Spin-polarized electrons in the n = 3 Landau level at ν = 1/9 with Thomas–Fermi repulsion: bounds in the thermodynamic limit

Spin-polarized electrons are restricted to the n = 3 Landau level of the infinite plane, at filling ν = 1/9. In units of the magnetic length ℓ and e²/ℓ, the potential's Fourier transform is 2πf(q)/q with f = q/(1 + q), the level's form factor is F(q) exp(−q²/4) with F = 1 − (3/2) q² + (3/8) q⁴ − (1/48) q⁶, and a uniform background cancels the q = 0 term. Bound e, the least energy per particle of a translation-invariant state.

Bounds are rounded outwards (lower ones down, upper ones up). Gaps come from the printed numbers.

A full level has the exchange energy −X, with X = ½∫ f F² exp(−q²/2) dq ≈ 0.144942 (rounded up), and uniform Hartree–Fock has e₀ = −νX ≈ −0.01610. Fourier components b_G of the local filling add Σ b_G² U(G)/(2ν), where U is the direct minus the exchange potential. These periodic states (the crystals are triangular), averaged over translations, bound e from above. Each shows its first shells with |b_G| > 0.002, with U at the unrounded G, and r collects the other shells and the rounding.
Stripes of wave number 0.9, G ≈ 0.90, 1.80, 2.70: e₀ + (9/2)·[2·0.109²·(−0.079) + 2·0.102²·(−0.035) + 2·0.092²·(−0.029) + r] ≤ −0.033, with r ≈ −0.0008.
Electron crystal, G ≈ 0.90, 1.56, 1.80: e₀ + (9/2)·[6·0.091²·(−0.079) + 6·0.061²·(−0.019) + 6·0.050²·(−0.035) + r] ≤ −0.03997, with r ≈ −0.000431.
Two-electron bubbles, G ≈ 0.63, 1.10, 1.27: e₀ + (9/2)·[6·0.090²·(−0.021) + 6·0.057²·(−0.053) + 6·0.044²·(−0.028) + r] ≤ −0.029, with r ≈ −0.0006.
Three-electron bubbles, G ≈ 0.52, 0.90, 1.04: e₀ + (9/2)·[6·0.090²·0.063 + 6·0.057²·(−0.079) + 6·0.043²·(−0.064) + r] ≤ −0.015, with r ≈ −0.0006.

The pair projector on relative angular momentum m has the Fourier transform 4π L_m(q²) exp(−q²/2), with Laguerre's L_m. A positive-definite interaction costs at least its Hartree energy less its self-energy, which for that projector is ν − (−1)^m per particle. Pairs with even m don't occur, so their energies can be changed freely, and the others can be lowered. So add any pair energies w_m with w_m ≤ 0 for odd m and P(q) = f F² + 2q Σ w_m L_m(q²) ≥ 0 for q ≥ 0. Then e ≥ −X − (8/9) Σ_even w_m + (10/9) Σ_odd w_m.
With w₀, …, w₈ = −0.0494, 0, −0.0227, −0.0048, −0.0245, −0.0112, −0.0373, −0.0069, 0, Σ w_m L_m(x) = −0.1568 + 0.4859 x − 1.0005 x²/2! + 1.2023 x³/3! − 0.8815 x⁴/4! + 0.3799 x⁵/5! − 0.0856 x⁶/6! + 0.0069 x⁷/7!, at x = q². An exact root count shows P ≥ 0, with local minima of 7.3×10⁻⁵ at q ≈ 0.94, 0.00054 at q ≈ 1.95, 0.0022 at q ≈ 3.07 and 1.7 at q ≈ 4.37. So e ≥ −0.144942 + (−8/9)·(−0.1339) + (10/9)·(−0.0229) ≥ −0.05137.

The table gives nearly the best such bound, with w_m to six places, as more m are used, so its rows are separate certificates that can beat the more coarsely rounded working above. It also describes the dual optimum (uncertified): the rings where P = 0, which carry all its structure factor, and its pairs per particle in each channel, which would be 2/9 without correlations.
m ≤ | e ≥ | gap | first rings, q | pairs, m = 1, 3, … | time
0 | −0.14495 | 440% | – | – | 40 ms
2 | −0.14495 | 440% | – | – | 80 ms
4 | −0.14495 | 440% | – | – | 90 ms
6 | −0.14495 | 440% | – | – | 90 ms
8 | −0.05121 | 47% | 0.94, 1.95, 3.07 | 0.10, 0, 0, 0 | 0.3 s
12 | −0.04252 | 11% | 0.92, 1.73, 2.58 | 0, 0, 0, 0 | 0.3 s
20 | −0.04203 | 8.6% | 0.90, 1.66, 2.43 | 0, 0, 0, 0 | 0.6 s
32 | −0.04201 | 8.5% | 0.90, 1.64, 2.22 | 0, 0, 0, 0 | 2 s
So −0.04201 ≤ e ≤ −0.03997, with the lower bound from the row m ≤ 32, whose own certificate isn't printed. Gaps are shares of e₀ − (−0.03997) = 0.02387, and include the trial state's error.

Other fillings, with m ≤ 20:
ν | e ≥ | e ≤ | best state tried
1/6 | −0.05385 | −0.04713 | two-electron bubbles
1/4 | −0.06885 | −0.06038 | two-electron bubbles
1/3 | −0.08195 | −0.07140 | three-electron bubbles
2/5 | −0.09041 | −0.07779 | stripes of wave number 0.85
1/2 | −0.10161 | −0.08961 | stripes of wave number 0.85